A rotating quantum dot: 7 electrons (6 up, 1 down) with angular momentum 19 at coupling 1/2

In the 2D continuum and in oscillator units, 7 electrons (6 up, 1 down) have H = Σ (pᵢ² + rᵢ²)/2 + Σ 1/(2rᵢⱼ), with 21 pairs. Bound the lowest energy E with total angular momentum 19.

Final and intermediate bounds are rounded outwards (lower ones down, upper ones up), with their coefficients rounded in the safe direction. Gaps come from the printed bounds.

1. No repulsion. Angular momentum 19 takes at least 19 quanta, so E ≥ 19 + 7 = 26.

2. A tangent. 1/r is convex in r², so 1/r ≥ 3/(2d) − r²/(2d³) for any d > 0, which leaves a solvable oscillator. The sum of rᵢⱼ² is the particle number times the sum of squared distances from the centre of mass, so only the relative modes soften, to a frequency Ω. Here Ω² = 1 − 3.5/d³ and the constant is 15.75/d. The 19 quanta cost 1 each in the centre of mass and Ω < 1 otherwise, so with zero-point motion the oscillators give at least 1 + 25Ω. At and near the optimized d:
d = 2.7: Ω = √(1 − 3.5/2.7³) ≥ 0.9067 and E ≥ 1 + 25·0.9067 + 15.75/2.7 ≥ 29.500
d = 3: Ω = √(1 − 3.5/3³) ≥ 0.9329 and E ≥ 1 + 25·0.9329 + 15.75/3 ≥ 29.572
d = 3.7: Ω = √(1 − 3.5/3.7³) ≥ 0.9648 and E ≥ 1 + 25·0.9648 + 15.75/3.7 ≥ 29.376

3. A determinant. Fill the unit oscillator's orbitals, labelled by right and left circular quanta: (0,0) (1,0) (2,0) (3,0) (4,0) (5,0) for spin up; (4,0) for spin down. The pair distribution follows from the form factors ⟨a|e^(ik·r)|b⟩, quoted without e^(−x/2), where x = k²/2. Each mode contributes the Laguerre polynomial Lₙ(y) on the diagonal, and the squared modulus (m!/n!)y^(n−m)[Lₘ^(n−m)(y)]² between m < n quanta, with y = x/2.
The diagonal form factors sum to 7 − 19x/2 + 13x²/4 − 19x³/48 + 7x⁴/384 − x⁵/3840, whose square is 49 − 133x + 543x²/4 − 1615x³/24 + 3521x⁴/192 − 1403x⁵/480 + 3227x⁶/11520 − 743x⁷/46080 + 397x⁸/737280 − 7x⁹/737280 + x¹⁰/14745600.
Exchange removes the sum of all squared moduli, 6 + 15x²/4 − 5x³/2 + 35x⁴/32 − 17x⁵/64 + 151x⁶/3840 − 9x⁷/2560 + 23x⁸/122880 − x⁹/184320 + x¹⁰/14745600 (spin up) and 1 − 4x + 11x²/2 − 19x³/6 + 173x⁴/192 − 13x⁵/96 + 25x⁶/2304 − x⁷/2304 + x⁸/147456 (spin down).
Halving the rest, Σ⟨e^(ik·rᵢⱼ)⟩ = (21 − 129x/2 + 253x²/4 − 493x³/16 + 523x⁴/64 − 807x⁵/640 + 883x⁶/7680 − 187x⁷/30720 + 127x⁸/737280 − x⁹/491520)e^(−x). By Fourier transformation, xʲe^(−x) adds to ⟨rˢ⟩ the Gaussian's value times (−s/2)(1 − s/2)…(j − 1 − s/2).
In Σ⟨1/rᵢⱼ⟩ the powers of x count as 1, 1/2, 3/4, 15/8, … times √(π/2), which gives (21 − 129/4 + 759/16 − 7395/128 + 54915/1024 − 152523/4096 + 611919/32768 − 1684683/262144 + 5720715/4194304 − 2297295/16777216)·√(π/2) ≤ 10.378.
Its centre of mass isn't in the ground state, so the determinant is kept whole, with the oscillator energy 26, half of it kinetic.

4. The upper bound. Stretching that state by t gives ⟨H⟩ ≤ 13/t² + 13t² + 5.189/t. At t = 1.05, E ≤ 31.066.

Result: 29.572 ≤ E ≤ 31.066. The gap is 29.5% of the trial energy's rise above step 1, 5.066.

The single tangent and the same determinant at other couplings, with gaps relative to the upper bound's rise above 26:
Coupling 0.1: 26.7248 ≤ 1 + 25·√(1 − 0.7/2.9³) + 3.15/2.9 ≤ E ≤ 13(1.01² + 1/1.01²) + 1.0378/1.01 ≤ 27.0327, a gap of 29.8%
Coupling 0.3: 28.1590 ≤ 1 + 25·√(1 − 2.1/2.95³) + 9.45/2.95 ≤ E ≤ 13(1.03² + 1/1.03²) + 3.1134/1.03 ≤ 29.0682, a gap of 29.6%
Coupling 0.75: 31.314 ≤ 1 + 25·√(1 − 5.25/3.04³) + 23.625/3.04 ≤ E ≤ 13(1.07² + 1/1.07²) + 7.7835/1.07 ≤ 33.513, a gap of 29.3%
Coupling 1.25: 34.711 ≤ 1 + 25·√(1 − 8.75/3.1³) + 39.375/3.1 ≤ E ≤ 13(1.12² + 1/1.12²) + 12.9725/1.12 ≤ 38.254, a gap of 28.9%
Coupling 2.5: 42.782 ≤ 1 + 25·√(1 − 17.5/3.4³) + 78.75/3.4 ≤ E ≤ 13(1.22² + 1/1.22²) + 25.945/1.22 ≤ 49.350, a gap of 28.1%